Replacing the long-range repulsion in an acyclic C₁₂H₁₄ non-Kekulé diradical by a short-range lower bound

The molecule is C₁₂H₁₄, with the SMILES [CH2]C(=C)C=CC(=CC=C)C([CH2])=C. Its 12 carbons, numbered in that order, have one π orbital each, and the 11 bonds are 1–2–3, 4–5–6–7–8–9, 10–11, 2–4, 6–10 and 10–12. The Hamiltonian is H = −t Σ hᵢⱼ + U Σ nᵢ↑nᵢ↓ + Σ Vᵢⱼ(nᵢ − 1)(nⱼ − 1), where hᵢⱼ = Σσ (c†ᵢσ cⱼσ + h.c.) hops along a bond. Here t = 2.4 eV and U = 11.26 eV. The geometry is idealized as flat, with bonds of 1.4 Å and 120° angles; 1–2–4–5, 2–4–5–6, 4–5–6–7, 10–6–7–8, 5–6–10–11 and 6–7–8–9 are trans. The last sum has each pair of atoms once. At r Å apart, Vᵢⱼ is Ohno's form U/√(1 + (Ur/14.4)²) rounded to 0.01 eV, which at the shortest distances gives 7.59 eV at 1.40 Å, 5.25 eV at 2.425 Å and 4.68 eV at 2.80 Å.

E₀ is the lowest energy of this finite Pariser–Parr–Pople model with 12 π electrons. How much of the repulsion can a short-range model keep, while staying below it as an operator?

Bounds are rounded outwards (lower ones down, upper ones up), and the uniform repulsion W is rounded down. Errors come from the printed numbers.

Up to one-body terms the repulsion is ½Σᵢⱼ Vᵢⱼnᵢnⱼ, with Vᵢᵢ = U. Some of its rows are:
atom 1: 11.26, 7.59, 5.25, 5.25, 3.67, 2.87, 2.31, 2.20, 1.82, 2.77, 2.20, 3.28
atom 2: 7.59, 11.26, 7.59, 7.59, 5.25, 3.67, 2.87, 2.77, 2.20, 3.28, 2.51, 3.67
atom 3: 5.25, 7.59, 11.26, 5.25, 4.68, 3.28, 2.77, 2.87, 2.31, 2.77, 2.20, 2.87
atom 4: 5.25, 7.59, 5.25, 11.26, 7.59, 5.25, 3.67, 3.28, 2.51, 4.68, 3.28, 5.25
atom 5: 3.67, 5.25, 4.68, 7.59, 11.26, 7.59, 5.25, 4.68, 3.28, 5.25, 3.67, 4.68
atom 6: 2.87, 3.67, 3.28, 5.25, 7.59, 11.26, 7.59, 5.25, 3.67, 7.59, 5.25, 5.25

Put xᵢ = nᵢ − 1, so that Σxᵢ = 0; all eigenvalues below are on such neutral vectors. If V − W is positive semidefinite on them, dropping ½x·(V − W)x can only lower the energy. This is Onsager's argument, and it leaves the repulsion W and a one-body potential. The simpler model's ground state, tried in the full H, also gives an upper bound. A uniform on-site W can be as large as V's least eigenvalue, 1.791 eV, whose charge pattern is (0.02, −0.15, 0.08, 0.21, −0.38, 0.60, −0.34, 0.19, −0.06, −0.47, 0.17, 0.12). With W = 1.79 eV, the dropped term's mean in H's numerical ground state is spread over V's eigenvectors as follows.

eigenvalue v | ⟨x²⟩ along it | ½(v − 1.79)⟨x²⟩
1.791 | 0.6717 | 0.0003
2.108 | 0.6046 | 0.096
2.684 | 0.5588 | 0.250
3.218 | 0.5222 | 0.373
4.045 | 0.4758 | 0.536
5.146 | 0.2525 | 0.424
5.993 | 0.2467 | 0.518
6.707 | 0.2204 | 0.542
9.436 | 0.1335 | 0.510
15.053 | 0.0621 | 0.412
19.957 | 0.0455 | 0.413

A small semidefinite program then chooses, for each of three ranges, a W that is positive semidefinite on neutral vectors and makes that mean nearly least, and V − W ⪰ 0 is checked exactly after rounding. The longest-ranged W is not shown. The table has each entry where some W isn't 0.

atom or pair | V | W on-site | W up to one bond
1 | 11.26 | 5.62 | 5.34
2 | 11.26 | 0.16 | 4.41
3 | 11.26 | 4.96 | 5.52
4 | 11.26 | 2.48 | 4.04
5 | 11.26 | 1.97 | 3.43
6 | 11.26 | 0.87 | 3.87
7 | 11.26 | 3.03 | 4.30
8 | 11.26 | 0.39 | 3.76
9 | 11.26 | 5.54 | 5.84
10 | 11.26 | 0.95 | 4.05
11 | 11.26 | 4.18 | 4.90
12 | 11.26 | 4.23 | 4.83
1–2 | 7.59 | 0 | 1.59
2–3 | 7.59 | 0 | 1.50
2–4 | 7.59 | 0 | 1.39
4–5 | 7.59 | 0 | 0.95
5–6 | 7.59 | 0 | 0.97
6–7 | 7.59 | 0 | 1.33
6–10 | 7.59 | 0 | 1.13
7–8 | 7.59 | 0 | 0.98
8–9 | 7.59 | 0 | 1.47
10–11 | 7.59 | 0 | 1.09
10–12 | 7.59 | 0 | 1.53

Each interacting model's energy is certified by Barta's inequality in Lieb's cone of spin-reflection-positive states, in about 13 s. The best determinant found, with Sᶻ = 1, gives −21.447 eV, which is 1.353 eV above the last row's upper bound. Errors are measured from that bound, as shares of this correlation energy.

W | largest eigenvalue of V − W | dropped term's mean in H's state | Σ⟨nᵢ↑nᵢ↓⟩ in the simpler model | E₀ ≥ | E₀ ≤ | lower bound's error
none (Hartree) | 19.96 | 7.470 | degenerate | −32.302 | – | 702%
uniform on-site | 18.17 | 4.074 | 2.38 | −27.712 | −21.682 | 363%
on-site | 17.33 | 2.785 | 2.15 | −26.067 | −22.156 | 241%
up to one bond | 12.97 | 1.373 | 2.05 | −24.333 | −22.602 | 113%
up to two bonds | 7.09 | 0.826 | 1.99 | −23.685 | −22.733 | 65%
all of V | 0.00 | 0.000 | 1.90 | −22.801 | −22.800 | –

Cutting V off in the fluctuations x, while keeping the one-body potential, isn't safe. Taking U alone or U and the bonds' Vᵢⱼ as W leaves least eigenvalues of −9.47 and −10.94 eV in V − W, and gives energies of about −13.171 and −25.852 eV, the first of which is above E₀.